Testing six moments of three qubits

X, Y, Z are Pauli matrices. Does any state have these means?
  (a) ⟨X₁⟩ = 0.3, ⟨Z₂⟩ = −0.9, ⟨X₁Z₂⟩ = −0.3, ⟨X₂X₃⟩ = 0.1, ⟨Z₁Z₃⟩ = 0.8, ⟨X₁X₂X₃⟩ = 0.4
  (b) ⟨X₁⟩ = −0.3, ⟨Z₂⟩ = −0.1, ⟨X₁Z₂⟩ = 0.9, ⟨X₂X₃⟩ = −0.1, ⟨Z₁Z₃⟩ = 0.5, ⟨X₁X₂X₃⟩ = 0.8
  (c) ⟨X₁⟩ = 0.5, ⟨Z₂⟩ = −0.2, ⟨X₁Z₂⟩ = −0.3, ⟨X₂X₃⟩ = 0.3, ⟨Z₁Z₃⟩ = 0.7, ⟨X₁X₂X₃⟩ = −0.4
  (d) ⟨X₁⟩ = 0.8, ⟨Z₂⟩ = −0.7, ⟨X₁Z₂⟩ = −1, ⟨X₂X₃⟩ = −0.2, ⟨Z₁Z₃⟩ = 0.1, ⟨X₁X₂X₃⟩ = −0.2

(a) For A = x₁ + x₂·X₁ + x₃·X₁Z₂ + x₄·X₂X₃ + x₅·Z₁Z₃ with real x, every state has ⟨A†A⟩ = xᵀMx ≥ 0. Here Mᵢⱼ is the real part of ⟨Oᵢ†Oⱼ⟩, for the operators O in A:
  M₁₁ = 1; M₁₂ = ⟨X₁⟩; M₁₃ = ⟨X₁Z₂⟩; M₁₄ = ⟨X₂X₃⟩; M₁₅ = ⟨Z₁Z₃⟩
  M₂₂ = 1; M₂₃ = ⟨Z₂⟩; M₂₄ = ⟨X₁X₂X₃⟩; M₂₅ = 0
  M₃₃ = 1; M₃₄ = 0; M₃₅ = 0
  M₄₄ = 1; M₄₅ = 0
  M₅₅ = 1
With the given numbers, M = [[1, 0.3, −0.3, 0.1, 0.8], [0.3, 1, −0.9, 0.4, 0], [−0.3, −0.9, 1, 0, 0], [0.1, 0.4, 0, 1, 0], [0.8, 0, 0, 0, 1]]. No principal 2 × 2 minor is negative. Completing squares,
  10xᵀMx = (2/5)(4x₁ + 5x₅)² + (1/10)(−3x₁ − 9x₂ + 10x₃)² + (1/10)(x₁ + 4x₂ + 10x₄)² + (1/30)(−x₁ + 3x₂)² + (77/30)x₁².

No square has a negative coefficient, which proves nothing by itself. But the means are those of |↑↑↑⟩ + |↑↓↑⟩ + |↑↓↓⟩ − |↓↓↑⟩ + 4|↓↓↓⟩ (with Z = 1 on ↑), of squared norm 20.

(b) With the given numbers, M = [[1, −0.3, 0.9, −0.1, 0.5], [−0.3, 1, −0.1, 0.8, 0], [0.9, −0.1, 1, 0, 0], [−0.1, 0.8, 0, 1, 0], [0.5, 0, 0, 0, 1]]. Completing squares,
  10xᵀMx = (5/2)(x₁ + 2x₅)² + (1/10)(9x₁ − x₂ + 10x₃)² + (1/10)(−x₁ + 8x₂ + 10x₄)² + (1/350)(−13x₁ + 35x₂)² − (207/175)x₁².

The squared forms are independent, so a negative coefficient makes xᵀMx negative for some x, and no state has these means. For example, A = 3 + X₁ − 2X₁Z₂ − Z₁Z₃ demands 15 + 6⟨X₁⟩ − 12⟨X₁Z₂⟩ − 6⟨Z₁Z₃⟩ − 4⟨Z₂⟩ ≥ 0, but 15 + 6·(−0.3) − 12·0.9 − 6·0.5 − 4·(−0.1) = −0.2.

(c) With the given numbers, M = [[1, 0.5, −0.3, 0.3, 0.7], [0.5, 1, −0.2, −0.4, 0], [−0.3, −0.2, 1, 0, 0], [0.3, −0.4, 0, 1, 0], [0.7, 0, 0, 0, 1]]. Completing squares,
  10xᵀMx = (1/10)(7x₁ + 10x₅)² + (1/10)(−3x₁ − 2x₂ + 10x₃)² + (1/10)(3x₁ − 4x₂ + 10x₄)² + (2/25)(7x₁ + 10x₂)² − (31/50)x₁².

No state has these means: A = 3 − 2X₁ − 2X₂X₃ − 2Z₁Z₃ demands 21 − 12⟨X₁⟩ − 12⟨X₂X₃⟩ − 12⟨Z₁Z₃⟩ + 8⟨X₁X₂X₃⟩ ≥ 0, but 21 − 12·0.5 − 12·0.3 − 12·0.7 + 8·(−0.4) = −0.2.

(d) With the given numbers, M = [[1, 0.8, −1, −0.2, 0.1], [0.8, 1, −0.7, −0.2, 0], [−1, −0.7, 1, 0, 0], [−0.2, −0.2, 0, 1, 0], [0.1, 0, 0, 0, 1]]. Completing squares,
  10xᵀMx = (1/10)(x₁ + 10x₅)² + (2/5)(−x₁ − x₂ + 5x₄)² + (1/10)(−10x₁ − 7x₂ + 10x₃)² + (1/470)(6x₁ + 47x₂)² − (271/470)x₁².

No state has these means: A = 4 − X₁ + 3X₁Z₂ + X₂X₃ demands 27 − 8⟨X₁⟩ + 24⟨X₁Z₂⟩ + 8⟨X₂X₃⟩ − 6⟨Z₂⟩ − 2⟨X₁X₂X₃⟩ ≥ 0, but 27 − 8·0.8 + 24·(−1) + 8·(−0.2) − 6·(−0.7) − 2·(−0.2) = −0.4.